Zero-point isotope shift between ⁶Li⁶³Cu and ⁷Li⁶³Cu

The ¹Σ⁺ state of ⁶Li⁶³Cu, not rotating, is modelled in cm⁻¹ on the whole line by

H = −2.6556 d²/dx² + V, V = 15230y² − 200y³ + 600y⁴ − 300y⁵, y = 1 − e⁻ˣ < 1.

Here x = 0.93(r − 2.315) for a bond length r in Å, and the reduced mass 5.4903 u gives the kinetic coefficient K = 2.6556. V was fitted to CCSD(T)/def2-TZVPP energies from 1.89 to 2.99 Å (rms error 3 cm⁻¹ about its unrounded minimum) and made to keep a single well outside that range; the rounded numbers define H.

For ⁷Li⁶³Cu (reduced mass 6.3123 u) V is the same and K = 2.3098. With E(K) the lowest eigenvalue, bound Δ = E(2.6556) − E(2.3098), and the rms spread of r in ⁶Li⁶³Cu. All claims are about this model, not about experiment.

Bounds, including derived ones and any figure marked "at least", are rounded outwards (lower ones down, upper ones up). Percentages of Δ come from the printed bounds, and ⟨V⟩ is the printed upper bound less the kinetic energy.

Sturm's theorem gives V ≥ 15216(y − 3×10⁻⁵)² − 0.02, a Morse curve, so at each K used below

E(K) ≥ 0.99997√(15216K) − K/4 − 0.02.

This is 200.326 for ⁶Li⁶³Cu and 186.869 for ⁷Li⁶³Cu. The state exp(−px − be⁻ˣ) has kinetic energy Kp/2. For ⁶Li⁶³Cu, p = 75.29 and b = 75.8 give 99.970062 and ⟨V⟩ ≈ 100.544408, so E ≤ 200.514470, with energy variance 0.1284. For ⁷Li⁶³Cu, p = 80.79 and b = 81.3 give 93.304371 and ⟨V⟩ ≈ 93.737294, so E ≤ 187.041665, with energy variance 0.1086. From V ≥ 15200y², the next levels are at least 596.7 and 556.9. Temple's inequality subtracts 0.1284/396.19 and 0.1086/369.86, leaving the lower bounds 200.514145 and 187.041370.

Subtracting gives 13.28 ≤ Δ ≤ 13.65 with the Morse bound. But H is linear in K, so E(K) is concave, and the slope Δ/0.3458 lies between those of chords reaching a distance h further out on either side, to fictitious masses. Errors in E are then multiplied by 0.3458/h, while curvature costs more as h grows. With h = 0.3, the Morse formula gives E(2.9556) ≥ 211.301 and E(2.0098) ≥ 174.346, so

(211.301 − 200.51447)/0.3 ≤ Δ/0.3458 ≤ (187.041665 − 174.346)/0.3, or 12.4 ≤ Δ ≤ 14.7.

The table repeats this with three grades of bound on E, each also calculated at the fictitious masses. The last multiplies the trial state by a sextic in y (6 ms per mass), which gives [200.5143745, 200.5143746] and [187.0415662, 187.0415663] for the two real ones.

Δ from | Morse | Temple | Temple, 7 functions
subtraction | [13.28, 13.65] | [13.47248, 13.47310] | [13.4728082, 13.4728084]
h = 1 | [11.8, 16.0] | [11.9, 16.0] | [11.9, 16.0]
h = 0.3 | [12.4, 14.7] | [12.6, 14.5] | [12.6, 14.5]
h = 0.09 | [12.1, 14.8] | [12.9, 14.2] | [12.9, 14.2]
h = 0.02 | [9.7, 17.0] | [12.9, 14.0] | [12.9, 14.0]
h = 0.005 | [−1, 26] | [12.9, 14.0] | [13.01, 13.97]

With the Morse bound, subtraction (2.7% of Δ) beats the best chords (17%, at h = 0.3). With Temple's, subtraction (0.0046% of Δ) beats the best chords (8.2%, at h = 0.02). With 7 functions, subtraction (1.5×10⁻⁶% of Δ) beats the best chords (7.1%, at h = 0.005). The table's best ends give 13.4728082 ≤ Δ ≤ 13.4728084 cm⁻¹. The harmonic rule √15230·(√2.6556 − √2.3098) = 13.55023 is too high by at least 0.077; less the Morse term 0.3458/4 it is 13.46378, too low by at least 0.0090.

The slope dE/dK is ⟨−d²/dx²⟩. Chords to K = 2.6556 ± 0.003, with 11 functions, put it between 37.6304 and 37.6519, so Heisenberg's inequality gives Var x ≥ 1/(4·37.6519). In the other direction, the sum rule Σₙ(Eₙ − E₀)|x₀ₙ|² = 2.6556 gives Var x ≤ 2.6556/(E₁ − E₀). From V ≥ 15200y², E₂ ≥ 987, and Lehmann's method with 10 functions proves E₁ − E₀ ≥ 397.107. Dividing by the scale 0.93 Å⁻¹, the rms spread of r in ⁶Li⁶³Cu lies in [8.761, 8.794] pm. A grid solution has 8.778 pm, with 0.69% of the sum rule beyond n = 1 (both uncertified). The harmonic value 8.7371 pm is too low by at least 0.023 pm.

Gaps and ratios use the printed bounds unless stated. Intermediate decimals and uncertified values are each rounded from full precision.